Two-electron density-matrix bounds for quartet MgP at 3.7 Å, (7e, 8o)

The bond is stretched from 2.56 to 3.7 Å. H is the Coulomb Hamiltonian of 7 electrons in the 8 natural orbitals of a ⁴A₂ CASSCF/cc-pVDZ solution, with 10 inner orbitals (6 a₁, 2 b₁, 2 b₂) kept full. This finite model is defined by its integrals in double precision, and its lower bounds say nothing about the continuum.

Orbitals (C2v labels; outer means beyond the valence shells):
1 (a₁): P 3sσ
2 (a₁): Mg 3sσ
3 (a₁): P 3pσ
4 (b₁), 5 (b₂): P 3pπ
6 (a₁): Mg 3pσ
7 (b₁), 8 (b₂): outer P dπ

The determinant Φ with occupations |22111000⟩ and unpaired spins up lies at −540.3129 hartree. E is H's lowest quartet eigenvalue, in millihartree (mEh) from there, and −E will be called the correlation energy. How closely does each positivity condition bound E, and what does it forbid?

Energy bounds are rounded outwards (lower ones down, upper ones up). The gaps and percentages that follow come from the printed numbers, and are rounded down where marked ≥.

⟨H⟩ is linear in the one- and two-electron density matrices (the moments), so its minimum under conditions that every state obeys is a lower bound, here certified in interval arithmetic. The minimizing moments are called the optimum. With annihilators a, occupations n = a†a and their total N, ⟨B†B⟩ ≥ 0 for any linear combination B of monomials aa (D), a†a† (Q) or a†a (G). For aaa (T1) or a†aa (T2), the three-electron terms cancel in ⟨B†B + BB†⟩ ≥ 0. With S_z = S = 3/2, the sum rules are ⟨X(N↑ − 5)⟩ = ⟨X(N↓ − 2)⟩ = ⟨XS₊⟩ = 0 for X = 1 or a†a. They fix 10 ↑↑, 10 ↑↓ and 1 ↓↓ electron pairs, and 3, 18 and 15 hole pairs. The 876 distinct moments fill blocks of these sizes.
operators | A₁ | A₂ | B₁ | B₂
D, Q, ΔS_z = 0 | 24 | 8 | 16 | 16
D, Q, ΔS_z = ±1 | 8 | 4 | 8 | 8
G, ΔS_z = 0 | 48 | 16 | 32 | 32
G, ΔS_z = ±1 | 24 | 8 | 16 | 16
T1, ΔS_z = ±1/2 | 64 | 48 | 56 | 56
T1, ΔS_z = ±3/2 | 12 | 16 | 14 | 14
T2, ΔS_z = ±1/2 | 224 | 144 | 184 | 184
T2, ΔS_z = ±3/2 | 64 | 48 | 56 | 56

H couples Φ by V = 60 mEh to a function with occupations |20111200⟩ that lies Δ = 381 above it, so those two alone reach about Δ/2 − √(V² + Δ²/4) = −9.2. Full CI (352 ⁴A₂ functions) gives a state Ψ with the leading weights |22111000⟩ 0.935, |20111200⟩ 0.027, |21111100⟩ 0.0095, |12021010⟩ 0.0048, |12012001⟩ 0.0048, |12201010⟩ 0.0044 and occupations 1.976, 1.925, 1.002, 1.000, 1.000, 0.073, 0.012, 0.012. Ψ proves E ≤ −39.0482 and is numerically exact, so a lower bound's gap to that is its own slack. Among cheaper upper bounds, CISD (83 functions) gives −37.76, CISDT (220 functions) gives −38.11 and CISDTQ (330 functions) gives −39.0461, with excitations counted by orbital occupations.

In the ladder, Pauli caps each spin orbital at one electron. An eigenvalue is the least value of a condition's mean square over B with coefficients of norm 1, and the last column has those below −10⁻⁵ of the next two conditions, at each optimum.
conditions | E ≥ | gap | gap over −E | seconds | eigenvalues
D | −1934 | 1894.9518 | 4853% | 0.5 | Q −2.5, G −9.9
D+Pauli | −1060 | 1020.9518 | 2615% | 0.4 | Q −1.0, G −3.7
DQ | −184.7 | 145.6518 | 373% | 0.5 | G −0.52, T1 −0.31
DG | −45.64 | 6.5918 | 17% | 0.7 | Q −0.0089, T1 −0.013
DQG | −44.38 | 5.3318 | 14% | 0.8 | T1 −0.014, T2 −0.023
DQG+T1 | −40.739 | 1.6908 | 4.3% | 1.4 | T2 −0.0045
DQG+T2 | −39.0840 | 0.0358 | 0.092% | 9.5 | –
DQG+T1+T2 | −39.0835 | 0.0353 | 0.090% | 11 | –

D alone lets orbital 2 [Mg 3sσ] hold 3.41 electrons, and Pauli closes 46% of the D gap.

The D+Pauli optimum violates Q, for example on orbital 2 [Mg 3sσ]. For B = a†₂↑a†₂↓, B†B = (1−n₂↑)(1−n₂↓) = 1 − n₂↑ − n₂↓ + n₂↑n₂↓ has the mean 0.031 in Ψ, but −0.746 in that optimum. In all, Q closes 86% of the D+Pauli gap. Imposing this inequality alone gives E ≥ −983, or 8.8% of the gain from Q.

The DQ optimum violates G, for example on orbitals 5 [P 3pπ] and 6 [Mg 3pσ]. For B = a†₆↑a₅↓, B†B = n₅↓(1−n₆↑) = n₅↓ − n₅↓n₆↑ has the mean 0.005 in Ψ, but −0.127 in that optimum. In all, G closes 96% of the DQ gap. Imposing this inequality alone gains next to nothing. All of G on these 2 orbitals gains next to nothing.

The DG optimum violates Q, for example on orbitals 2 [Mg 3sσ] and 6 [Mg 3pσ]. Take B₁ = a†₆↑a†₆↓ and B₂ = a†₂↑a†₂↓.
rounded mean of | Ψ | DG
B₁†B₁ = (1−n₆↑)(1−n₆↓) = 1 − n₆↑ − n₆↓ + n₆↑n₆↓ | 0.9564 | 0.9387
B₂†B₂ = (1−n₂↑)(1−n₂↓) = 1 − n₂↑ − n₂↓ + n₂↑n₂↓ | 0.0312 | 0.0248
B₁†B₂ = a₆↓a₆↑a†₂↑a†₂↓ = a†₂↑a†₂↓a₆↓a₆↑ | −0.1632 | −0.1592
In the last column the cross term's size exceeds the Cauchy–Schwarz limit √(0.9387×0.0248) = 0.1526. For B = B₁ + 6B₂, ⟨B†B⟩ = 0.9387 + 36×0.0248 − 12×0.1592 = −0.0789, against 0.1212 in Ψ. In all, Q closes 19% of the DG gap. Imposing this 2×2 block alone gives E ≥ −45.61, or 2.4% of the gain from Q. All of Q on these 2 orbitals gives E ≥ −45.60, or 3.2% of that gain.

The DQG optimum violates T1, for example on orbitals 1 [P 3sσ], 2 [Mg 3sσ], 3 [P 3pσ] and 6 [Mg 3pσ]. Take B₁ = a₃↑a₂↓a₁↓ and B₂ = a₆↑a₃↓a₁↓ (braces are anticommutators).
rounded mean of | Ψ | DQG
{B₁†, B₁} = n₁↓n₂↓n₃↑ + (1−n₁↓)(1−n₂↓)(1−n₃↑) = 1 − n₁↓ − n₂↓ − n₃↑ + n₁↓n₂↓ + n₁↓n₃↑ + n₂↓n₃↑ | 0.939 | 0.948
{B₂†, B₂} = n₁↓n₃↓n₆↑ + (1−n₁↓)(1−n₃↓)(1−n₆↑) | 0.020 | 0.008
{B₁†, B₂} = [n₁↓ + (1−n₁↓)]a†₂↓a†₃↑a₆↑a₃↓ = a†₂↓a†₃↑a₆↑a₃↓ | −0.068 | −0.113
In the last column the cross term's size exceeds the Cauchy–Schwarz limit √(0.948×0.008) = 0.087. For B = B₁ + 7B₂, ⟨B†B + BB†⟩ = 0.948 + 49×0.008 − 14×0.113 = −0.242, against 0.967 in Ψ. In all, T1 closes 68% of the DQG gap. Imposing this 2×2 block alone gives E ≥ −44.32, or 1.6% of the gain from T1. All of T1 on these 4 orbitals gives E ≥ −43.60, or 21% of that gain.

The DQG optimum violates T2, for example on orbitals 1 [P 3sσ], 2 [Mg 3sσ], 3 [P 3pσ] and 6 [Mg 3pσ]. Take B₁ = a†₆↑a₂↓a₁↓ and B₂ = a†₃↑a₃↓a₁↓.
rounded mean of | Ψ | DQG
{B₁†, B₁} = n₁↓n₂↓(1−n₆↑) + (1−n₁↓)(1−n₂↓)n₆↑ = n₆↑ + n₁↓n₂↓ − n₁↓n₆↑ − n₂↓n₆↑ | 0.937 | 0.945
{B₂†, B₂} = n₁↓(1−n₃↑)n₃↓ + (1−n₁↓)n₃↑(1−n₃↓) | 0.007 | 0.005
{B₁†, B₂} = −[n₁↓ + (1−n₁↓)]a†₂↓a†₃↑a₆↑a₃↓ = −a†₂↓a†₃↑a₆↑a₃↓ | 0.068 | 0.113
In the last column the cross term's size exceeds the Cauchy–Schwarz limit √(0.945×0.005) = 0.069. For B = B₁ − 6B₂, ⟨B†B + BB†⟩ = 0.945 + 36×0.005 − 12×0.113 = −0.231, against 0.373 in Ψ. In all, T2 closes 99.3% of the DQG gap. Imposing this 2×2 block alone gives E ≥ −44.00, or 7.2% of the gain from T2. All of T2 on these 4 orbitals gives E ≥ −43.28, or 21% of that gain.

T2 closes 98% of the DQG+T1 gap. Its eigenvalue −0.0045 at that optimum belongs to B = 0.36 n₁↓a₃↑ + 0.32 n₃↑a₆↑ − 0.25 a†₂↓a₆↑a₁↓ − 0.24 n₄↓a₃↑ − 0.24 n₅↓a₃↑ + …

The optima's moments, here and above, are uncertified. In this selection, n with no arrow counts both spins, and S is an orbital's spin.
rounded mean of | Ψ | DQG+T1+T2 | DQG+T1 | DQG | DQ
n₁ | 1.976 | 1.976 | 1.977 | 1.977 | 1.896
n₂ | 1.925 | 1.925 | 1.914 | 1.899 | 1.045
n₃ | 1.002 | 1.002 | 1.002 | 1.003 | 1.047
n₄, n₅ | 1.000 | 1.000 | 0.999 | 1.000 | 0.999
n₆ | 0.073 | 0.073 | 0.082 | 0.093 | 0.899
n₇, n₈ | 0.012 | 0.012 | 0.013 | 0.015 | 0.057
a†₆↑a†₆↓a₂↓a₂↑ | −0.163 | −0.163 | −0.162 | −0.161 | −0.001
a†₇↑a†₇↓a₁↓a₁↑ | −0.027 | −0.027 | −0.029 | −0.033 | −0.079
a†₄↑a†₄↓a₃↓a₃↑ | −0.005 | −0.005 | −0.005 | −0.002 | 0.000
S₄·S₅ | 0.245 | 0.245 | 0.243 | 0.239 | 0.222
S₃·S₄ | 0.242 | 0.242 | 0.241 | 0.242 | 0.141

So −39.0835 ≤ E ≤ −39.0482. CISD provably holds at least 37.76/44.38 ≥ 85.0% of the correlation energy by DQG, and 37.76/39.0835 ≥ 96.6% by DQG+T1+T2.